Sturmian bounds for H₆⁵⁺ as a piece of the square lattice

Nuclei 1–6, each of charge 1, are fixed in the xy plane at (0,1), (1,0), (1,1), (1,2), (2,1) and (3,1), in units of 1.2. An electron in ℝ³, at distances r₁, …, r₆ from them, has H = −½Δ − 1/r₁ − … − 1/r₆ in atomic units. We enclose its ground energy E.

Bounds are rounded outwards (lower ones down, upper ones up), and the ratios Mv/v up for E's lower bound and down for its upper one. Gaps and percentages of −E come from the printed bounds.

The point group C₂v makes the sites within {2,4} equivalent. The table gives the distances Rᵢⱼ, the potential of the other charges Zⱼ, and ⟨H⟩ (rounded up) in each nucleus's own 1s orbital. Distances, overlaps and matrices are shown rounded, but used unrounded.
site | to 1 | to 2 | to 3 | to 4 | to 5 | to 6 | Σ Zⱼ/Rᵢⱼ | 1s energy
1 | 0 | 1.70 | 1.2 | 1.70 | 2.4 | 3.6 | 2.71 | −2.92
2 | 1.70 | 0 | 1.2 | 2.4 | 1.70 | 2.68 | 2.80 | −3.01
3 | 1.2 | 1.2 | 0 | 1.2 | 1.2 | 2.4 | 3.75 | −3.57
5 | 2.4 | 1.70 | 1.2 | 1.70 | 0 | 1.2 | 3.26 | −3.31
6 | 3.6 | 2.68 | 2.4 | 2.68 | 1.2 | 0 | 2.27 | −2.58
Site 3 gives E ≤ −3.57, and merging all 6 units of charge gives E ≥ −18.

In the inner product of −½Δ + k²/2, k/rᵢ = Σₙ Pᵢₙ/n, where Pᵢₙ projects on the n² Sturmians of shell n about site i (hydrogen orbitals, all with exponent k). So H ≥ −k²/2 exactly when K = Σ ZᵢPᵢₙ/n is at most k (Birman–Schwinger). Past shell N, replacing 1/n by 1/(N+1) raises K and gives a lower bound on E, while replacing it by 0 gives an upper bound. As Σₙ Pᵢₙ = 1, either leaves a finite matrix.

For N = 1, K ≤ 3 + ½Σ ZᵢPᵢ₁, and that sum's nonzero eigenvalues are those of Mᵢⱼ = S(Rᵢⱼ)Zⱼ, with the overlap S(R) = (1+kR)e^(−kR). For a positive v, the top one lies between the least and greatest (Mv)ᵢ/vᵢ (Collatz–Wielandt). At k = 3.6, S(1.2) = 0.071, S(1.70) = 0.016, S(2.4) = 0.0017, S(2.68) = 0.00068 and the rest are under 0.0005. Here are M, with its columns summed over equivalent sites, and a v:
M | 1 | 2,4 | 3 | 5 | 6 | v | Mv/v
1 | 1 | 0.032 | 0.071 | 0.002 | <0.001 | 2 | 1.140
2 | 0.016 | 1.002 | 0.071 | 0.016 | 0.001 | 2 | 1.140
3 | 0.071 | 0.142 | 1 | 0.071 | 0.002 | 3 | 1.190
5 | 0.002 | 0.032 | 0.071 | 1 | 0.071 | 2 | 1.175
6 | <0.001 | 0.001 | 0.002 | 0.071 | 1 | 1 | 1.150
So K ≤ 3 + 1.190/2 ≤ 3.6, and E ≥ −6.48.
For the upper bound, K ≥ Σ ZᵢPᵢ₁. At k = 1.9, S(1.2) = 0.335, S(1.70) = 0.168, S(2.4) = 0.058, S(2.68) = 0.037 and S(3.6) = 0.0084. Here are M, with its columns summed over equivalent sites, and a v:
M | 1 | 2,4 | 3 | 5 | 6 | v | Mv/v
1 | 1 | 0.336 | 0.335 | 0.058 | 0.008 | 2 | 1.901
2 | 0.168 | 1.058 | 0.335 | 0.168 | 0.037 | 2 | 1.916
3 | 0.335 | 0.671 | 1 | 0.335 | 0.058 | 3 | 1.914
5 | 0.058 | 0.336 | 0.335 | 1 | 0.335 | 2 | 2.065
6 | 0.008 | 0.074 | 0.058 | 0.335 | 1 | 1 | 2.011
So K reaches 1.901 ≥ 1.9, and E ≤ −1.805.

More shells, with k tuned, give these bounds in interval arithmetic. Only functions invariant under C₂v are needed, as the ground state is positive.
N | functions | tail 6/(N+1) | lower | upper | gap/(−E) | time
1 | 5 | 3 | −6.43 | −1.84 | 114% | 40 ms
2 | 16 | 2 | −4.50 | −2.83 | 41% | 20 ms
3 | 38 | 3/2 | −4.16 | −3.54 | 15% | 30 ms
4 | 72 | 6/5 | −4.08 | −3.86 | 5.5% | 40 ms
6 | 192 | 6/7 | −4.045 | −4.008 | 0.92% | 0.1 s
8 | 400 | 2/3 | −4.039 | −4.024 | 0.37% | 0.2 s
12 | 1176 | 6/13 | −4.0351 | −4.0307 | 0.11% | 1.8 s
14 | 1792 | 2/5 | −4.0346 | −4.0317 | 0.072% | 5.5 s
From N = 8 to 14 the gap falls like N^−2.9. The upper bound passes site 3's −3.57 by N = 4. An uncertified Ritz calculation in 294 Gaussians gives −4.0334.

A cut only misprices the weight beyond it. Here, uncertified, are the N = 14 trial state's weights ⟨Pᵢₙ⟩ in percent, the Gaussians' ⟨1/rᵢ⟩ = −∂E/∂Zᵢ, and the same derivative of the N = 2 lower bound.
site | n=1 | 2 | 3 | 4 | 5 | 6 | n>6 | ⟨1/rᵢ⟩ | at N=2
1 | 9.5 | 26.5 | 36.8 | 19.4 | 4.4 | 1.3 | 2.1 | 0.745 | 1.03
2 | 12.3 | 30.7 | 37.1 | 15.3 | 2.3 | 0.8 | 1.5 | 0.807 | 1.04
3 | 54.4 | 35.3 | 8.2 | 0.6 | 0.9 | 0.2 | 0.4 | 1.36 | 1.66
5 | 22.0 | 33.5 | 31.1 | 10.1 | 1.7 | 0.5 | 1.1 | 0.943 | 1.13
6 | 1.4 | 6.7 | 19.5 | 30.0 | 24.5 | 10.3 | 7.6 | 0.474 | 0.792
So ⟨−½Δ⟩ ≈ −4.033 + 0.745 + 2×0.807 + 1.36 + 0.943 + 0.474 ≈ 1.1. Cutting only some sites from 8 shells to 2 drops the lower bound from −4.039 to −4.227 for {6} (4.7% of −E), −4.126 for {2,4} (2.2%), −4.101 for {1} (1.5%), −4.069 for {5} (0.74%) and −4.046 for {3} (0.17%).

Taking one nucleus away, with the others fixed, releases its repulsion less the rise in E:
removed | N | new E | repulsion lost | net energy released
1 | 12 | [−3.3840, −3.3803] | [2.7062, 2.7063] | [2.0519, 2.0586]
2 | 10 | [−3.3259, −3.3194] | [2.8011, 2.8012] | [2.0859, 2.0954]
3 | 12 | [−2.9104, −2.9064] | 3.75 | [2.6218, 2.6287]
5 | 12 | [−3.2463, −3.2419] | [3.2618, 3.2619] | [2.4691, 2.4765]
6 | 16 | [−3.5895, −3.5881] | [2.2731, 2.2732] | [1.8266, 1.8310]
Losing nucleus 3 provably releases most among these.